Is there a gap in a qutrit chain with the moves 01 ↔ 02, 10 ↔ 20 and 11 ↔ 21?

Each site of an infinite chain has the states |0⟩, |1⟩, |2⟩, and H = Σhᵢ, where hᵢ acts on 2 consecutive sites as P₁ + P₂ + P₃ + P₄, with orthogonal projectors on
P₁: 3|01⟩ − 2|02⟩
P₂: 3|10⟩ − 2|20⟩
P₃: 3|11⟩ − 2|21⟩
P₄: |12⟩
Bound Δ, the infimum of the positive spectrum over all finite defects and domain walls between zero-energy states.

All bounds are rounded outwards (lower ones down, upper ones up). The percentage width comes from the printed bounds, as does the percentage after “at least”, which is rounded down.

The moves conserve the count N(1) + N(2). Up to period 3, the repeating patterns on which no term acts are 0 and 2.

Upper bounds. H maps a finite defect in such patterns only to other shapes and positions of it, and any positive level among these is at least Δ. A search of hundreds of defects for low levels gave these examples:
- …000 1 000… and …000 2 000… form a closed class, which stays in place. On it 13H = [[18,−12], [−12,8]]. Here there is 1 zero mode, and the next level is 2.
- …000 222… and …000 1 222… form a closed class, which stays in place. On it 13H = [[4,−6], [−6,22]]. Here the lowest level is (13 − 3√13)/13 ≤ 0.1680.
- …000 11 000…, …000 21 000…, …000 12 000… and …000 22 000… form a closed class, which stays in place. On it 13H = [[27,−12,−6,0], [−12,17,0,−6], [−6,0,26,−6], [0,−6,−6,8]]. Here the lowest level is at most 0.1227, a root of 2197x⁴ − 13182x³ + 24843x² − 15470x + 1548.
- …222 000… reaches more than 1000 shapes. Keeping 3, 10, 40, 200, 1000 of them, always adding the narrowest neighbour (widths up to 2, 4, 6, 8, 10), and minimizing ⟨H²⟩/⟨H⟩, which ignores zero modes, gives Δ ≤ 0.183, 0.0443, 0.0426461, 0.0426446, 0.0426446.

On 3 sites, h₁+h₂ splits the strings on which it acts into connected classes:
001 002 (and 1 more with this spectrum): [[9,−6], [−6,4]]/13, eigenvalues 0, 1
010 020 (and 1 more with this spectrum): [[18,−12], [−12,8]]/13, eigenvalues 0, 2
012 022: [[22,−6], [−6,4]]/13, characteristic polynomial 13x² − 26x + 4, eigenvalues (13 − 3√13)/13, (13 + 3√13)/13
101 102 201 202: [[18,−6,−6,0], [−6,13,0,−6], [−6,0,13,−6], [0,−6,−6,8]]/13, eigenvalues 0, 1 (×2), 2
110 120 210 220 (and 1 more with this spectrum): [[18,−6,−6,0], [−6,17,0,0], [−6,0,13,−6], [0,0,−6,4]]/13, characteristic polynomial 2197x⁴ − 8788x³ + 10985x² − 4394x + 144, eigenvalues 0.0359, 0.734, 1.27, 1.96
112 212: [[22,−6], [−6,17]]/13, eigenvalues 1, 2
122: 1

Lower bounds. Let εₘ be the least nonzero level of m consecutive terms with open ends. Terms more than 1 apart commute, so their products are ≥ 0, and ‖h‖ ≤ 1. Squaring the block and adding its translates, as Knabe did, then gives Δ ≥ (mεₘ − 1)/(m − 1), which no length below makes positive. More flexibly, a semidefinite program makes Σᵢⱼhᵢhⱼ/(m − |i − j|) − γΣhᵢ/m + Y⊗1 − 1⊗Y ≥ 0 on the block, where Y acts on the excited states of m − 1 terms, within each class of strings that they connect. Over all translates Y cancels and only distant products are missing, so H² ≥ γH and Δ ≥ γ.
m | largest matrix | εₘ ≥ | in the class of | unknowns in Y | γ | seconds
2 | 4 | 0.0359 | 110 | 4 | fails (≈ −0.82) | 0.02
3 | 8 | 0.0359 | 1100 | 37 | 0.0356 | 0.08
4 | 16 | 0.0359 | 11000 | 200 | 0.04244 | 0.2
5 | 32 | 0.0359 | 110000 | 1005 | 0.0426394 | 1
6 | 64 | 0.0359 | 1100000 | 4944 | 0.0426444 | 15
7 | 128 | 0.0359 | 11000000 | – | not run | 0.3

What mattered at m = 5. Each version of that inequality is limited by a worst block state (uncertified), whose products at distance 0, 1, … add up to about the best γ, in units of its energy. With Y = 0 it has 50, 50, ≈0, ≈0, ≈0% of its energy on successive terms (averaged over degenerate states), whereas Y forces equal shares.
version | % of its energy in the leading parts of h | products by distance | γ
Y = 0 | P₂: 50, P₃: 36, P₄: 14 | 1.000, −1.205, ≈0, ≈0, ≈0 | none
no products beyond distance 1 | P₃: 52, P₂: 39, P₄: 9 | 1.000, −1.077 | none
full | P₃: 54, P₂: 38, P₄: 8 | 1.0000, −1.0509, 0.0890, 0.0043, 0.0002 | 0.0426394

So 0.0426444 ≤ Δ ≤ 0.0426446, a width of under 0.001% of the upper bound. The level ε₇ ≤ 0.0360, with 50, 50, ≈0, ≈0, ≈0, ≈0, ≈0% of its energy on successive terms (averaged over its degenerate states), lies at least 15% below Δ: the ends put it inside the bulk gap.